Heisenberg wheel of seven spins with a mode that reaches three spins

With Pauli matrices X, Y, Z, and no cut-off on the quanta, whose energy is the unit,
H = h + a†a + gV(a + a†), g = 0.4,
h = 0.25(X₁ + X₂ + X₃ + X₄ + X₅ + X₆ + X₇) + 0.5(X₁X₂ + Y₁Y₂ + Z₁Z₂ + X₁X₃ + Y₁Y₃ + Z₁Z₃ + X₁X₄ + Y₁Y₄ + Z₁Z₄ + X₁X₅ + Y₁Y₅ + Z₁Z₅ + X₁X₆ + Y₁Y₆ + Z₁Z₆ + X₁X₇ + Y₁Y₇ + Z₁Z₇ + X₂X₃ + Y₂Y₃ + Z₂Z₃ + X₂X₇ + Y₂Y₇ + Z₂Z₇ + X₃X₄ + Y₃Y₄ + Z₃Z₄ + X₄X₅ + Y₄Y₅ + Z₄Z₅ + X₅X₆ + Y₅Y₆ + Z₅Z₆ + X₆X₇ + Y₆Y₇ + Z₆Z₇),
V = Z₄ + Z₅ + Z₆.
Enclose the lowest energy E.

Bounds are rounded outwards (lower ones down, upper ones up). Gaps come from the printed numbers.

h has the lowest level −6.486. With |A|² = A†A, dropping |a + gV|² leaves h − 0.16V² ≥ −6.800, where
V² = 3 + 2(Z₄Z₅ + Z₄Z₆ + Z₅Z₆).
The bound ignores the commutators
C = [h, V] = −0.5i(Y₄ + Y₅ + Y₆) − i(X₁Y₄ − Y₁X₄ + X₁Y₅ − Y₁X₅ + X₁Y₆ − Y₁X₆ + X₃Y₄ − Y₃X₄ − X₆Y₇ + Y₆X₇),
D = [V, C] = −X₄ − X₅ − X₆ − 2(X₁X₄ + Y₁Y₄ + X₁X₅ + Y₁Y₅ + X₁X₆ + Y₁Y₆ + X₃X₄ + Y₃Y₄ + X₆X₇ + Y₆Y₇),
C†C = 10.75 + 3X₁ + X₃ + X₇ + 2(X₁X₃ + Y₁Y₃ − Z₁Z₄ − Z₁Z₅ − Z₁Z₆ + X₁X₇ + Y₁Y₇ − Z₃Z₄ + X₄X₅ + X₄X₆ + X₅X₆ − Z₆Z₇) + 2.5(Y₄Y₅ + Y₄Y₆ + Y₅Y₆) + 2(X₁Y₄Y₅ + X₁Y₄Y₆ + X₁Y₅Y₆) − Y₁X₄Y₅ − Y₁Y₄X₅ − Y₁X₄Y₆ − Y₁Y₄X₆ − Y₁X₅Y₆ − Y₁Y₅X₆ + X₃Y₄Y₅ − Y₃X₄Y₅ + X₃Y₄Y₆ − Y₃X₄Y₆ − Y₄X₆Y₇ + Y₄Y₆X₇ − Y₅X₆Y₇ + Y₅Y₆X₇ + 2(X₁X₃Y₄Y₅ − X₁Y₃X₄Y₅ − Y₁X₃Y₄X₅ + Y₁Y₃X₄X₅ + X₁X₃Y₄Y₆ − X₁Y₃X₄Y₆ − Y₁X₃Y₄X₆ + Y₁Y₃X₄X₆ − X₁Y₄X₆Y₇ + X₁Y₄Y₆X₇ + Y₁X₄X₆Y₇ − Y₁X₄Y₆X₇ − X₁Y₅X₆Y₇ + X₁Y₅Y₆X₇ + Y₁X₅X₆Y₇ − Y₁X₅Y₆X₇ − X₃Y₄X₆Y₇ + X₃Y₄Y₆X₇ + Y₃X₄X₆Y₇ − Y₃X₄Y₆X₇).

Eigenstates have ⟨[H, Va]⟩ = ⟨(C − V)a − gV²⟩ = 0. Adding cg times this and its adjoint turns the square into |a + g(1 − c)V − gcC|², and leaves h − g²[(1 + c²)V² − c(1 − c)D + c²C†C]. Its lowest level, a lower bound on E for any c, is at least −6.706 at c = 0.1, −6.687 at 0.15, −6.686 at 0.2, −6.702 at 0.25 and −6.738 at 0.3 (near the best of eleven values tried, 70 ms in all). For c = 0.2 the operator is
h − 0.1664V² + 0.0256D − 0.0064C†C.

The adiabatic bound works with the coordinate q = (a + a†)/2 instead. The zero-point energy of an oscillator of frequency κ gives a†a ≥ (1 − κ²)q² − (1 − κ)/2, and what is left can be minimized at each q. The lowest level of h + 0.8qV is concave in q, so it lies above its chords, and its slope is at most 2.4 in size. At q = 0, ±0.2, …, ±1.4 it is at least −6.487, −6.521, −6.617, −6.758, −6.935, −7.147, −7.395, −7.683. With κ = 0.55 the worst piece is −6.335 − 0.705q + 0.6975q² − 0.225, at q ≈ 0.505, so E ≥ −6.739. A finer and wider grid gives −6.729 at κ = 0.6, and a coherent state at q = 0 gives E ≤ −6.486.

Ritz gives −6.588 with 1 quantum, −6.6071 with 2 and −6.61219 with 4. From below, E ≥ x if every 128×128 pivot Fₙ = h + n − x − (n + 1)g²VFₙ₊₁⁻¹V is positive, where a completed square shows Fₙ ≥ n/2 for large n. With that and Ritz at 18 quanta, E is in [−6.6123741, −6.6123740] (0.5 s). Relative to the shift from h's level (≈ 0.126) the gaps are 149% (square), 58% (commutator) and 93% (adiabatic).

uncertified means | h | V² | D | C†C
lowest level at c = 0 | −6.41 | 2.46 | 8.34 | 12.18
at c = 0.2 | −6.43 | 2.29 | 7.77 | 11.78
Ritz state, with ⟨a†a⟩ ≈ 0.10 | −6.39 | 2.06 | 7.23 | 12.28

As g varies, with the lower bounds on the left:
g | square | commutator (c) | adiabatic (κ) | E | coherent state
0.1 | −6.503 | −6.497 (0.15) | −6.502 (0.97) | [−6.493, −6.492] | −6.486
0.2 | −6.554 | −6.529 (0.15) | −6.546 (0.9) | [−6.513, −6.512] | −6.486
0.3 | −6.646 | −6.587 (0.2) | −6.618 (0.75) | [−6.550, −6.549] | −6.486
0.4 | −6.800 | −6.686 (0.2) | −6.729 (0.6) | [−6.613, −6.612] | −6.486
0.6 | −7.540 | −7.293 (0.15) | −7.466 (0.1) | [−7.099, −7.098] | −6.989
0.8 | −9.447 | −9.284 (0.1) | −9.666 (0.05) | [−9.195, −9.194] | −9.177